Moment hierarchy for a Kitaev–Γ-type model on the square-octagon lattice, K = (−1, −1), Γ = 0.5

Spins 1/2 with Pauli matrices σ = (X, Y, Z) sit on the infinite square-octagon lattice (4.8²). Its 2D cell has four sites (A1 to A4), and A3(0,−1) is A3 shifted by (0,−1) cells. Each cell's six bonds form two symmetry classes:
class 1, K₁ = −1: x-bonds A1–A2, A3–A4; y-bonds A1–A4, A2–A3 (making squares)
class 2, K₂ = −1: z-bonds A1–A3(0,−1), A2–A4(1,0) (making dimers)
H = Σ K σᵞᵢσᵞⱼ + Γ Σ (σᵅᵢσᵝⱼ + σᵝᵢσᵅⱼ) counts each bond once, with Γ = 0.5. Here γ is the bond's own axis, and α and β are the other two. Bound the ground-state energy per site, e.

Bounds and proved ranges are rounded outwards (lower ends down, upper ends up). Gaps and percentages come from the printed numbers.

Let k₁, k₂ be the means of ⟨σᵞσᵞ⟩ over each class and g₁, g₂ those of ⟨σᵅσᵝ + σᵝσᵅ⟩ over each class. Then e = −k₁ − 0.5 k₂ + 0.5 g₁ + 0.25 g₂. A symmetry that permutes the bonds' axes permutes X, Y and Z with them, by a rotation that includes time reversal if the permutation is odd. One bond is diagonal in Bell states, with levels 1, 1, −2, 0. Term by term, e ≥ −(3/2) × 2 = −3.0000.

Any state bounds e from above. These repeat a unit along the given cell vectors, perhaps with commuting or disjoint gates on top, so that interval arithmetic can evaluate them on the infinite lattice.
optimized unit | repeated by | e ≤
twelve unentangled spins | (1,1) (1,−2) | −0.9392
twelve spins with 18 commuting gates exp(−iθSᶻSᶻ), one a bond, in local axes | (1,1) (1,−2) | −1.3015
one 16-site cluster | (2,0) (1,−2) | −1.3192
one 16-site and one 8-site cluster joined by five 4-site gates | (2,−2) (1,2) | −1.3757

The matrix ⟨P†Q⟩ over any list of operators is positive semidefinite in every state. A ground state averaged over symmetries keeps its energy, so entries can be equated under translations and 8 point operations, and many vanish or coincide by spin symmetries and time reversal. Optimizing over the remaining entries, or moments, is a semidefinite program, whose dual certificate is verified in interval arithmetic. The list is centred on A1, with 1 included, and reach is the sum of an operator's sites' distances from the centre, in bonds. For example, with A1, A2, A4, A3(0,−1) as sites 0 to 3, the matrix's real part includes
P \ Q | X₀ | X₁ | Y₃ | iZ₀Y₂ | iZ₀Z₁
X₀ | 1 | k₁ | (1/2)g₂ | k₁ | (1/2)g₁
X₁ | k₁ | 1 | ⟨X₁Y₃⟩ | 0 | (1/2)g₁
Y₃ | (1/2)g₂ | ⟨X₁Y₃⟩ | 1 | 0 | 0
iZ₀Y₂ | k₁ | 0 | 0 | 1 | ⟨Z₁Y₂⟩
iZ₀Z₁ | (1/2)g₁ | (1/2)g₁ | 0 | ⟨Z₁Y₂⟩ | 1

rung | operators added (how many) | moments | e ≥ | relative gap to −1.3757 | uncertified k₁, k₂, g₁, g₂ | seconds
1 | X, Y, Z to reach 1 (12); H's own bond strings to reach 1 (9) | 23 | −1.7321 | 26% | 0.58, 0.58, −1.15, −1.15 | <0.1
2 | X, Y, Z to reach 2 (27); H's own bond strings to reach 3 (27) | 145 | −1.7010 | 24% | 0.57, 0.58, −1.11, −1.15 | <0.1
3 | other Pauli strings on bonds to reach 1 (18) | 242 | −1.6097 | 17% | 0.54, 0.58, −0.98, −1.16 | <0.1
4 | products of spins two steps apart to reach 2 (72) | 842 | −1.5694 | 14% | 0.51, 0.59, −0.92, −1.19 | 0.4
5 | three-spin products to reach 2 (81) | 842 | −1.5542 | 13% | 0.50, 0.60, −0.90, −1.21 | 0.9
6 | X, Y, Z to reach 3 (51); H's own bond strings to reach 5 (54); other Pauli strings on bonds to reach 3 (54); three-spin products to reach 4 (270) | 4807 | −1.4891 | 8.2% | 0.49, 0.55, −0.90, −1.09 | 31
Three-spin products live on connected triples.

Starting from rung 5's −1.5542, each group of operators is either dropped or extended by one shell, and the extensions' gains were used to choose rung 6:
operators | e ≥ if dropped | next reach (how many) | moments | e ≥ if extended
X, Y, Z | −1.5579 | 3 (51) | 1653 | −1.5284
H's own bond strings | −1.5598 | 5 (54) | 1592 | −1.5307
other Pauli strings on bonds | −1.5563 | 3 (54) | 1710 | −1.5196
products of spins two steps apart | −1.5849 | not run | – | –
three-spin products | −1.5694 | 3 (243) | 1710 | −1.4961
Dropping products of spins two steps apart costs most, 0.0307 or 17% of that rung's gap. Of the extensions that were run, that of three-spin products gains most, 0.0581 or 33% of that rung's gap. Adding other Pauli strings on bonds gained 0.0913 at first, but only 0.0021 of that is lost by dropping them now.

Rung 6 raises the −3.0000 found by hand to −1.4891, with a separate certificate that isn't printed. So −1.4891 ≤ e ≤ −1.3757, which is 0.4365 to 0.5499 below the unentangled state's −0.9392. Diagonalizing 16 sites with periods (2,0) (1,−2) gives an uncertified −1.4022. Minimizing and maximizing a mean under rung 5 and e ≤ −1.3757 bounds it too.
symmetry-averaged mean | rung 6, uncertified | best trial state | proved range
k₁ | 0.493 | 0.476 | 0.203 to 0.646
k₂ | 0.545 | 0.467 | 0.112 to 0.899
g₁ | −0.900 | −0.864 | not run
g₂ | −1.093 | −0.936 | −1.819 to −0.173

At other values of Γ, rung 5 and a state with commuting gates, its repeating unit and angles chosen afresh for each row, give these bounds, beside the rung's uncertified means:
Γ | e ≥ | e ≤ | relative gap | k₁ | k₂ | g₁ | g₂
−0.1 | −0.9771 | −0.8066 | 21% | 0.54 | 0.60 | 0.70 | 1.25
0.1 | −0.9769 | −0.8164 | 20% | 0.54 | 0.60 | −0.69 | −1.25
0.3 | −1.2576 | −1.0536 | 19% | 0.52 | 0.60 | −0.85 | −1.22
0.7 | −1.8572 | −1.5530 | 20% | 0.49 | 0.60 | −0.92 | −1.20
0.9 | −2.1637 | −1.8069 | 20% | 0.48 | 0.60 | −0.94 | −1.20
1.3 | −2.7825 | −2.3187 | 20% | 0.46 | 0.60 | −0.95 | −1.20